Ising chain, with J₁, J₂, K and h

An infinite chain has spins σ = ±1. The energy is the sum over i of w = J₁σᵢ₋₁σᵢ + J₂σᵢ₋₂σᵢ + Kσᵢ₋₄σᵢ₋₃σᵢ₋₁σᵢ − hσᵢ. Bound the least energy per site, E₀, over all sequences, for (J₁, J₂, K, h) = (−1, −2, 2, 1), (1, 1, 1, 3) and (1, 2, 2, 2).

A sequence is a walk v → v′ on 16 states, the last four symbols, and w(x) is the cost of appending x. For any function u, u(v′) − u(v) telescopes, so E₀ ≥ min [w + u(v′) − u(v)] over all steps. Any cycle's mean cost is an upper bound, and the best u reaches the minimum mean cycle.

For (−1, −2, 2, 1), no step is cheaper than appending + to +−++, so E₀ ≥ −1 − 2 − 2 − 1 = −6. Howard's policy iteration chooses one step p from each state, at first the cheapest. It keeps the best cycle, reroutes the states that miss it, and solves u(v) = w − (cycle mean) + u(v′) along p. The next round takes the steps of least w + u(v′). The table gives each round's p, after rerouting, and its u.

v | w(+) | w(−) | p₁ | u₁ | p₂ | u₂
++++ | −2 | 2 | + | 0 | − | 0
+++− | −4 | 4 | + | −8 | + | −14/3
++−+ | 2 | −2 | − | −6 | − | −10/3
++−− | 0 | 0 | + | −2 | − | −8/3
+−++ | −6 | 6 | + | −8 | + | −20/3
+−+− | 0 | 0 | + | −6 | − | −4
+−−+ | −2 | 2 | + | −4 | − | −8/3
+−−− | 4 | −4 | − | −10 | − | −16/3
−+++ | −6 | 6 | + | −4 | + | −10/3
−++− | 0 | 0 | + | −4 | + | −2/3
−+−+ | −2 | 2 | + | −8 | + | −6
−+−− | 4 | −4 | − | −12 | − | −20/3
−−++ | −2 | 2 | + | −4 | + | −8/3
−−+− | −4 | 4 | + | −10 | + | −22/3
−−−+ | 2 | −2 | − | −10 | − | −20/3
−−−− | 0 | 0 | + | −8 | + | −4

Gaps are relative to the full range of the energy per site, from the minimum to the maximum mean cycle, 6.
Round 1: repeating (+) gives E₀ ≤ −2. The worst step, ++−− → +−−−, gives E₀ ≥ −10 + 2 = −8, a gap of 100%.
Round 2: repeating (−+−−−−+−++++) gives E₀ ≤ −8/3. Take u = u₂. Then no excess Δ = w + u(v′) − u(v) + 8/3 is negative:

v | u | Δ(+) | Δ(−)
++++ | 0 | 2/3 | 0
+++− | −14/3 | 0 | 26/3
++−+ | −10/3 | 4/3 | 0
++−− | −8/3 | 8/3 | 0
+−++ | −20/3 | 0 | 44/3
+−+− | −4 | 2/3 | 0
+−−+ | −8/3 | 2/3 | 0
+−−− | −16/3 | 16/3 | 0
−+++ | −10/3 | 0 | 22/3
−++− | −2/3 | 0 | 2/3
−+−+ | −6 | 0 | 20/3
−+−− | −20/3 | 32/3 | 0
−−++ | −8/3 | 0 | 20/3
−−+− | −22/3 | 0 | 22/3
−−−+ | −20/3 | 26/3 | 0
−−−− | −4 | 0 | 8/3

Δ vanishes along −−+− → −+−+ → +−++ → −+++ → ++++ → +++− → ++−+ → +−+− → −+−− → +−−− → −−−− → −−−+ → −−+−, which repeats (++++−+−−−−+−), so E₀ = (J₂ − 3K)/3 = −8/3. No other cycle ties. A cheapest fault, …(++++−+−−−−+−) +++++−+−−−−+− (++++−+−−−−+−)…, pays 2/3 on ++++ → ++++. Now vary h ≥ 0 alone. As E₀ is concave, certificates at the crossings and limits (not shown) prove the whole table.

a ground state | E₀ | range
(++++−+−−−−+−) | −8/3 | 0 ≤ h ≤ 11/9
(++++−+−) | (−15 − 3h)/7 | 11/9 ≤ h ≤ 2
(+) | −1 − h | h ≥ 2

For (1, 1, 1, 3), no step is cheaper than appending + to ++−−, so E₀ ≥ −1 − 1 − 1 − 3 = −6.

v | w(+) | w(−) | p₁ | u₁ | p₂ | u₂ | p₃ | u₃ | p₄ | u₄
++++ | 0 | 0 | + | 0 | − | 3 | − | 8 | − | 8
+++− | −4 | 4 | + | −10 | + | 2 | − | 6 | − | 6
++−+ | −2 | 2 | + | −6 | − | 5 | − | 10 | + | 8
++−− | −6 | 6 | + | −12 | + | 0 | + | 0 | + | 0
+−++ | −2 | 2 | + | −4 | − | 6 | + | 8 | + | 8
+−+− | −2 | 2 | + | −10 | + | 2 | + | 6 | + | 6
+−−+ | −4 | 4 | + | −6 | − | 5 | + | 4 | + | 4
+−−− | −4 | 4 | + | −8 | + | 0 | + | 6 | + | 4
−+++ | −2 | 2 | + | −2 | − | 5 | + | 8 | + | 8
−++− | −2 | 2 | + | −8 | − | 3 | − | 4 | − | 4
−+−+ | −4 | 4 | + | −8 | + | 3 | + | 6 | + | 6
−+−− | −4 | 4 | + | −10 | + | 2 | + | 2 | + | 2
−−++ | 0 | 0 | + | −2 | − | 4 | − | 6 | − | 6
−−+− | −4 | 4 | + | −12 | + | 0 | + | 4 | + | 4
−−−+ | −2 | 2 | + | −4 | − | 3 | − | 8 | + | 6
−−−− | −6 | 6 | + | −10 | + | −2 | + | 4 | + | 2

Gaps are relative to the full range, 8.
Round 1: repeating (+) gives E₀ ≤ 0. The worst step, ++++ → +++−, gives E₀ ≥ −10, a gap of 125%.
Round 2: repeating (+−++−−) gives E₀ ≤ −1. The worst step, +−−+ → −−++, gives E₀ ≥ −4 + 4 − 5 = −5, a gap of 50%.
Round 3: repeating (++−−) gives E₀ ≤ −2. A worst step, ++−+ → +−++, gives E₀ ≥ −2 + 8 − 10 = −4, a gap of 25%.
Round 4: repeating (++−−) gives E₀ ≤ −2. Take u = u₄. Then no excess Δ = w + u(v′) − u(v) + 2 is negative:

v | u | Δ(+) | Δ(−)
++++ | 8 | 2 | 0
+++− | 6 | 0 | 0
++−+ | 8 | 0 | 2
++−− | 0 | 0 | 12
+−++ | 8 | 0 | 0
+−+− | 6 | 0 | 0
+−−+ | 4 | 0 | 6
+−−− | 4 | 0 | 4
−+++ | 8 | 0 | 2
−++− | 4 | 4 | 0
−+−+ | 6 | 0 | 6
−+−− | 2 | 0 | 8
−−++ | 6 | 4 | 0
−−+− | 4 | 0 | 4
−−−+ | 6 | 0 | 2
−−−− | 2 | 0 | 8

Δ vanishes along ++−− → +−−+ → −−++ → −++− → ++−−, which repeats (++−−), so E₀ = −J₂ − K = −2. The only other such cycle, (++++−), shares no state with it, so there is no residual entropy. Now vary J₂ alone.

a ground state | E₀ | range
(+) | J₂ − 1 | J₂ ≤ −2
(++++−+−) | (3J₂ − 15)/7 | −2 ≤ J₂ ≤ −1/4
(++++−) | (J₂ − 11)/5 | −1/4 ≤ J₂ ≤ 1
(++−−) | −1 − J₂ | J₂ ≥ 1

For (1, 2, 2, 2), no step is cheaper than appending + to ++−−, so E₀ ≥ −1 − 2 − 2 − 2 = −7.

v | w(+) | w(−) | p₁ | u₁ | p₂ | u₂ | p₃ | u₃
++++ | 3 | −3 | − | 8 | − | 8 | − | 8
+++− | −3 | 3 | − | 7 | − | 7 | − | 7
++−+ | −1 | 1 | + | 17 | − | 12 | + | 11
++−− | −7 | 7 | + | 0 | + | 0 | + | 0
+−++ | −1 | 1 | + | 14 | − | 8 | − | 8
+−+− | 1 | −1 | − | 7 | − | 7 | − | 7
+−−+ | −5 | 5 | + | 3 | + | 3 | + | 3
+−−− | −3 | 3 | + | 8 | + | 8 | + | 8
−+++ | −1 | 1 | + | 11 | + | 11 | + | 11
−++− | 1 | −1 | − | 3 | − | 3 | − | 3
−+−+ | −5 | 5 | + | 13 | + | 7 | + | 7
−+−− | −3 | 3 | + | 4 | + | 4 | + | 4
−−++ | 3 | −3 | − | 4 | − | 4 | − | 4
−−+− | −3 | 3 | + | 14 | − | 11 | + | 8
−−−+ | −1 | 1 | + | 7 | + | 7 | + | 7
−−−− | −7 | 7 | + | 4 | + | 4 | + | 4

Gaps are relative to the full range, 11.
Round 1: repeating (++−−) gives E₀ ≤ −4. The worst step, +−++ → −++−, gives E₀ ≥ 1 + 3 − 14 = −10, a gap of 55%.
Round 2: repeating (++−−) gives E₀ ≤ −4. The worst step, −−+− → −+−+, gives E₀ ≥ −3 + 7 − 11 = −7, a gap of 27%.
Round 3: repeating (++−−) gives E₀ ≤ −4. Take u = u₃. Then no excess Δ = w + u(v′) − u(v) + 4 is negative:

v | u | Δ(+) | Δ(−)
++++ | 8 | 7 | 0
+++− | 7 | 5 | 0
++−+ | 11 | 0 | 1
++−− | 0 | 0 | 19
+−++ | 8 | 6 | 0
+−+− | 7 | 5 | 0
+−−+ | 3 | 0 | 14
+−−− | 8 | 0 | 3
−+++ | 11 | 0 | 1
−++− | 3 | 13 | 0
−+−+ | 7 | 0 | 9
−+−− | 4 | 0 | 11
−−++ | 4 | 14 | 0
−−+− | 8 | 0 | 3
−−−+ | 7 | 0 | 6
−−−− | 4 | 0 | 11

Δ vanishes along ++−− → +−−+ → −−++ → −++− → ++−−, which repeats (++−−), so E₀ = −J₂ − K = −4. No other cycle ties. A cheapest fault, …(++−−) ++−++−− (++−−)…, pays 13 on −++− → ++−+. Now vary h ≥ 0 alone.

a ground state | E₀ | range
(++−−) | −4 | 0 ≤ h ≤ 17/3
(++++−) | (−3 − 3h)/5 | 17/3 ≤ h ≤ 14
(+) | 5 − h | h ≥ 14